Building a superpotential for the exponential well, one function at a time

In the continuum in three dimensions, H = −∇² + V(r) (ħ = 1, mass ½), with V(r) = −10e^(−r). Bound the lowest level E with ℓ = 0 and with ℓ = 1 by factorizing H. Errors are relative to the binding energy.

Bounds are rounded outwards (lower ones down, upper ones up). Errors come from the printed numbers, unless stated otherwise.

For ℓ = 0 and any φ(r), let A = d/dr − 1/r + φ. On reduced radial functions H = A†A + L, where L = V + φ′ + 2φ/r − φ², so E ≥ inf L (Barta), as A†A ≥ 0. If the solution of Au = 0 has a finite norm and energy, it gives the upper bound ⟨L⟩. Maximizing inf L is a convex problem. Of 27 candidate terms, each step adds the one that does best and can be rounded and proved in interval arithmetic, with near ties going to the shorter formula. A few of the others, picked by rank, are compared with it, using unrounded and uncertified optima. The tables give each step's bounds, L at a few radii, and the time to round and prove the lower bound. Errors are measured from the middle of the node count's interval.

1. Alone, r/√(0.25 + r²) leaves an error of 16%. Using r e^(−0.5r) instead would make it 1.6 times as large, and using a constant instead would make it 2.2 times as large. With φ = 1.4r/√(0.25 + r²), L = 4.2/√(0.25 + r²) − 1.96r²/(0.25 + r²) − 1.4r²/(0.25 + r²)^(3/2) − 10e^(−r) ≥ −2.53, tightest at r ≈ 0.86. Here u = r exp(−1.4√(0.25 + r²)).
2. Adding r e^(−0.5r) removes 60% of the error. That gain would be 91% as large with r e^(−0.04r²), under 1% with 1/√r and under 1% with a constant. With φ = 0.7r/√(0.25 + r²) + 1.16r e^(−0.5r), L = 2.1/√(0.25 + r²) + 3.48e^(−0.5r) − 0.58r e^(−0.5r) − 0.49r²/(0.25 + r²) − 1.624r²e^(−0.5r)/√(0.25 + r²) − 0.7r²/(0.25 + r²)^(3/2) − 10e^(−r) − 1.3456r²e^(−r) ≥ −2.32, tightest at r ≈ 0 and 1.1. Here u = r exp(−0.7√(0.25 + r²) + 4.64e^(−0.5r) + 2.32r e^(−0.5r)).
3. Adding r/(4 + r²) removes 86% of the error. That gain would be 93% as large with r e^(−5r), 88% with 1/(0.5 + r) and 78% with r e^(−25r²). With φ = −0.5r/√(0.25 + r²) + 6.42r e^(−0.5r) − 10.83r/(4 + r²), φ′ = −1/(1 + 4r²)^(3/2) + 3.21(2 − r)e^(−0.5r) + 10.83(2 + r)(r − 2)/(4 + r²)² and L ≥ −2.201, tightest at r ≈ 0.30, 0.96 and 1.6.

A validated node count gives −2.18241 < E < −2.18240.
step | lower | error | upper | error | L(0.2) | L(0.55) | L(1) | L(1.6) | L(3) | time
1 | −2.53 | 16% | −2.161 | 0.98% | −1.02 | −2.22 | −2.49 | −2.06 | −1.47 | 20 ms
2 | −2.32 | 6.3% | −2.1783 | 0.19% | −1.64 | −2.06 | −2.31 | −2.26 | −1.80 | 30 ms
3 | −2.201 | 0.85% | u ∉ L² | – | −2.181 | −2.189 | −2.200 | −2.200 | −1.731 | 70 ms

Refitting without one term multiplies the final unrounded error by 3.0 (r/√(0.25 + r²)), 9.7 (r e^(−0.5r)) and 7.8 (r/(4 + r²)). At step 3 the dual optimum (uncertified), the lowest-energy distribution that these terms can't rule out, puts probabilities 0.14, 0.56 and 0.30 at r ≈ 0.315, 0.932 and 1.66. Its ⟨r⟩ ≈ 1.06 and ⟨V⟩ ≈ −3.80 compare with the true 1.09 and −3.81.

For ℓ = 1, L = V + φ′ + 4φ/r − φ².

1. Alone, 1/(10 + r) leaves an error of 71%. Using e^(−0.1r) instead would make it 1.1 times as large, and using r e^(−0.5r) instead would make it 1.2 times as large. With φ = 15/(10 + r), L = 60/(r(10 + r)) − 240/(10 + r)² − 10e^(−r) ≥ −0.571, tightest at r ≈ 1.6. Here u = r² (10 + r)⁻¹⁵.
2. Adding r e^(−2r) removes 87% of the error. That gain would be 89% as large with e^(−r). With φ = 15.33/(10 + r) − 2.4r e^(−2r), L = 61.32/(r(10 + r)) − 250.3389/(10 + r)² − 10e^(−r) − 12e^(−2r) + 4.8r e^(−2r) + 73.584r e^(−2r)/(10 + r) − 5.76r²e^(−4r) ≥ −0.365, tightest at r ≈ 1.2 and 6.0. Here u = r² (10 + r)^(−15.33) exp(−0.6e^(−2r) − 1.2r e^(−2r)).
3. Adding e^(−2r) removes 58% of the error. That gain would be 73% as large with r e^(−4r²). With φ = 15/(10 + r) − 1.9r e^(−2r) − 0.93e^(−2r), L = 60/(r(10 + r)) − 240/(10 + r)² − 10e^(−r) − 3.72e^(−2r)/r − 7.64e^(−2r) + 3.8r e^(−2r) + 27.9e^(−2r)/(10 + r) + 57r e^(−2r)/(10 + r) − 0.8649e^(−4r) − 3.534r e^(−4r) − 3.61r²e^(−4r) ≥ −0.347, tightest at r ≈ 2.2.

A validated node count gives −0.334055 < E < −0.334054.
step | lower | error | upper | error | L(0.5) | L(1.3) | L(2.1) | L(3.3) | L(6) | time
1 | −0.571 | 71% | −0.272 | 19% | 3.186 | −0.520 | −0.503 | −0.359 | −0.337 | 10 ms
2 | −0.365 | 9.3% | −0.3289 | 1.5% | 0.907 | −0.364 | −0.364 | −0.357 | −0.364 | 40 ms
3 | −0.347 | 3.9% | −0.33390 | 0.046% | −0.165 | −0.327 | −0.347 | −0.331 | −0.337 | 50 ms

At step 3 the dual optimum (uncertified), the lowest-energy distribution that these terms can't rule out, puts probabilities 0.14 and 0.86 at r ≈ 0.815 and 2.14. Its ⟨r⟩ ≈ 1.95 and ⟨V⟩ ≈ −1.63 compare with the true 2.26 and −1.55.

These factorizations alone put the excitation energy between 1.831 and 1.868.